Moment bounds for a dimer of face-sharing t₂g ions with eight electrons

The cluster has six orbitals and eight electrons, with model parameters in eV:
- ions A and B: orbitals a, e and e′ at ε = 0, with a raised by 1; U = 3, J = 0.7
Each atom has Σ εᵢnᵢ + U Σ nᵢ↑nᵢ↓, plus Kanamori's (U − 5J/2)nᵢnⱼ − 2J Sᵢ·Sⱼ + J(c†ᵢ↑c†ᵢ↓cⱼ↓cⱼ↑ + h.c.) for each pair of its orbitals. The hopping −t Σσ (c†ᵢσ cⱼσ + h.c.) has t = 0.6 for A(a)–B(a); t = −0.15 for A(e)–B(e) and A(e′)–B(e′).

E(S) is this finite model's lowest energy with total spin S, measured from 19.8 eV, the rounded minimum without hopping. Do high-degree operators on single atoms or bilinears between atoms give the better lower bound?

Bounds are rounded outwards (lower ones down, upper ones up, after a tiny safety margin that can shift even round values). Gaps and percentages come from the printed numbers, and those marked ≤ are rounded up.

Writing n(s) for n electrons with spin s, the interacting atoms have these lowest energies at and near their fillings:
- A and B: 3(1/2) at 5.279; 3(3/2) at 3.7; 4(0) at 10.676; 4(1) at 9.9; 5(1/2) at 17

Without hopping, a lowest state has 4(1) on A and 4(1) on B, at 9.9 + 9.9. With it, numerical eigenvectors give E(0) ≤ −0.3116, E(1) ≤ −0.2774 and E(2) ≤ −0.0908. For certified lower bounds we minimize ⟨H⟩ over symmetric moments that make ⟨X†Y⟩ positive semidefinite for X and Y in one list for the whole cluster, in a state annihilated by Σnᵢ − 8, by the total Sᶻ − S and S⁺, and by operators that lead to an impossible sector. The list always has 1, c, c† and the bilinears within each atom.

One route adds the bilinears between atoms, which gives the D, Q and G conditions. The other makes each interacting atom's density matrix positive, and adds the spin-½ parts of its cubic operators c†cc and quintic ones c†c†ccc, with adjoints, in which just one orbital, a hopping one, appears an odd number of times. For example, with A's orbitals numbered in order, the commutator of c₁↑ with that atom's energy is c₁↑ + 3n₁↓c₁↑ + 0.9n₂↑c₁↑ + 1.6n₂↓c₁↑ − 0.7S⁻₂c₁↓ + 0.7c†₁↓c₂↓c₂↑ + 0.9n₃↑c₁↑ + 1.6n₃↓c₁↑ − 0.7S⁻₃c₁↓ + 0.7c†₁↓c₃↓c₃↑. Spin dressing adds Sᶻc↑ + S⁻c↓, with an ion's spin and another atom's hopping electron.

constraints | moments for each S | seconds | E(0) ≥ | E(1) ≥ | E(2) ≥ | gap/|E(0)|
atomic density matrices | 55, 106, 106 | 0.3 | −1.501 | −1.122 | −0.301 | 382%
those + cubic | 110, 216, 216 | 0.7 | −0.489 | −0.405 | −0.0909 | 57%
those + cubic + quintic | 629, 1254, 1254 | 23 | −0.422 | −0.3521 | −0.0909 | 35%
DQG | 47, 96, 96 | 0.2 | −0.3598 | −0.2901 | −0.0909 | 15%
DQG + atomic density matrices | 66, 134, 134 | 0.6 | −0.3584 | −0.2901 | −0.0909 | 15%
both routes | 629, 1260, 1260 | 23 | −0.3157 | −0.2809 | −0.0909 | 1.3%
both + spin dressing | 674, 1368, 1368 | 23 | −0.3147 | −0.2801 | −0.0909 | 0.99%

For the singlet, which hopping takes down to −0.312 eV, the atomic route leaves 2.3 times the gap that DQG does. The trial states put the triplet 34.2 meV above the singlet, and the table proves at least 31.5 meV. These are some uncertified optimal moments for S = 0, each rounded on its own, where a hop is Σσ (c†c + h.c.).

mean of | first row | with cubic | DQG | last row | trial state, symmetrized
electrons in A(a) | 1.000 | 1.000 | 1.005 | 1.001 | 1.001
electrons in A(e) | 1.500 | 1.500 | 1.498 | 1.500 | 1.500
spin squared on A | 2.000 | 1.908 | 1.866 | 1.890 | 1.892
hop A(a)–B(a) | 2.000 | 1.010 | 1.007 | 0.924 | 0.919
hop A(e)–B(e) | −1.000 | −0.879 | −0.228 | −0.195 | −0.175
spin product of A and B | −2.000 | −1.908 | −1.866 | −1.890 | −1.892

Scaling every hopping changes the comparison as follows.

S | factor | E(S) ≤ | with cubic | gap | DQG | gap
0 | 0.25 | −0.0200 | −0.0321 | 61% | −0.0241 | 21%
0 | 0.5 | −0.0797 | −0.1311 | 64% | −0.0949 | 19%
0 | 2 | −1.1392 | −1.547 | 36% | −1.2325 | 8.2%
0 | 4 | −3.5418 | −4.164 | 18% | −3.6308 | 2.5%
1 | 0.25 | −0.01502 | −0.0243 | 62% | −0.01560 | 3.9%
1 | 0.5 | −0.0621 | −0.1042 | 68% | −0.0647 | 4.2%
1 | 2 | −1.2190 | −1.379 | 13% | −1.2426 | 1.9%
1 | 4 | −3.8601 | −3.9309 | 1.8% | −3.8720 | 0.31%
2 | 0.25 | −0.006207 | −0.006214 | ≤0.12% | −0.006208 | ≤0.02%
2 | 0.5 | −0.024341 | −0.024349 | ≤0.04% | −0.024342 | ≤0.01%
2 | 2 | −0.29999 | −0.3291 | 9.7% | −0.30001 | ≤0.01%
2 | 4 | −1.58356 | −1.6220 | 2.4% | −1.58357 | ≤0.01%